Bound states of a waveguide junction with four leads

· A · ↑ ·
B C D E →
↓ · · ↓ ·

The lettered columns are 2, 3, 3 and 2 wide, and the rows, from the top, 2 and 3 high. Each arrow continues its row or column to infinity. With hard walls, bound the eigenvalues λₙ of −∇² below the continuum.

Bounds are rounded outwards (lower ones down, upper ones up). Gaps and binding energies come from the printed numbers.

The leads are 2 and 3 wide, so the continuum's edge is π²/9 = 1.096623. Cutting off the leads and separating these pieces, with Neumann conditions on all sides that aren't entirely wall, can only lower any level that lies below the edge:

piece | size | hard on | levels/π²
AC | 3×5 | bottom, top | 0 + (1/5)² = 1/25; too high: (1/3)² + (1/5)² = 34/225
B | 2×3 | left, top | (1/4)² + (1/6)² = 13/144; too high: (1/4)² + (1/2)² = 5/16
D | 3×3 | bottom, top | too high: 0 + (1/3)² = 1/9
E | 2×3 | no side | 0 + 0 = 0; too high: 0 + (1/3)² = 1/9

With three values below 1/9, at most three levels lie there. Hard walls around BCDE give 109/900, too high to show binding.

Cut each lead off. A hard wall at the cut raises the levels. A Robin wall with the coefficient κ = √(t − ε), where t is that lead's threshold, can only lower any level that lies below the energy ε. With ε at the edge, finite elements (Lehmann–Goerisch from below, Ritz from above) bracket the count:

lead kept, in widths | Robin levels ≥ | hard levels ≤ | count | time
0 | 0.7251, 0.9299, 1.527 | 0.9330, 1.392 | 1 to 2 | 0.3 s
1/2 | 0.8902, 0.9645, 1.464 | 0.9125, 1.080, 1.595 | 2 | 0.5 s
3/2 | 0.9016, 0.9872, 1.229 | 0.9032, 0.9986, 1.440 | 2 | 0.3 s

Putting ε at each level gives the lower bounds below, and trial tails that decay at the rate κ give the upper ones. Binding is the edge minus the upper bound.

n | widest lead's κ | lower | upper | binding/edge | gap/binding
1 | 0.4405 | 0.902368 | 0.902452 | 17.7% | 0.043%
2 | 0.3229 | 0.992253 | 0.992278 | 9.52% | 0.024%

So exactly two levels lie below the edge. The maps give the trial probabilities in percent (uncertified), with the sign of ψ, or ± where both signs matter.

n = 1, with 6% in the leads:
 ·  7  ·  ·
 5 49 20 13

n = 2, with 27% in the leads:
  ·  −3   ·   ·
 −3 −21  ±8 +38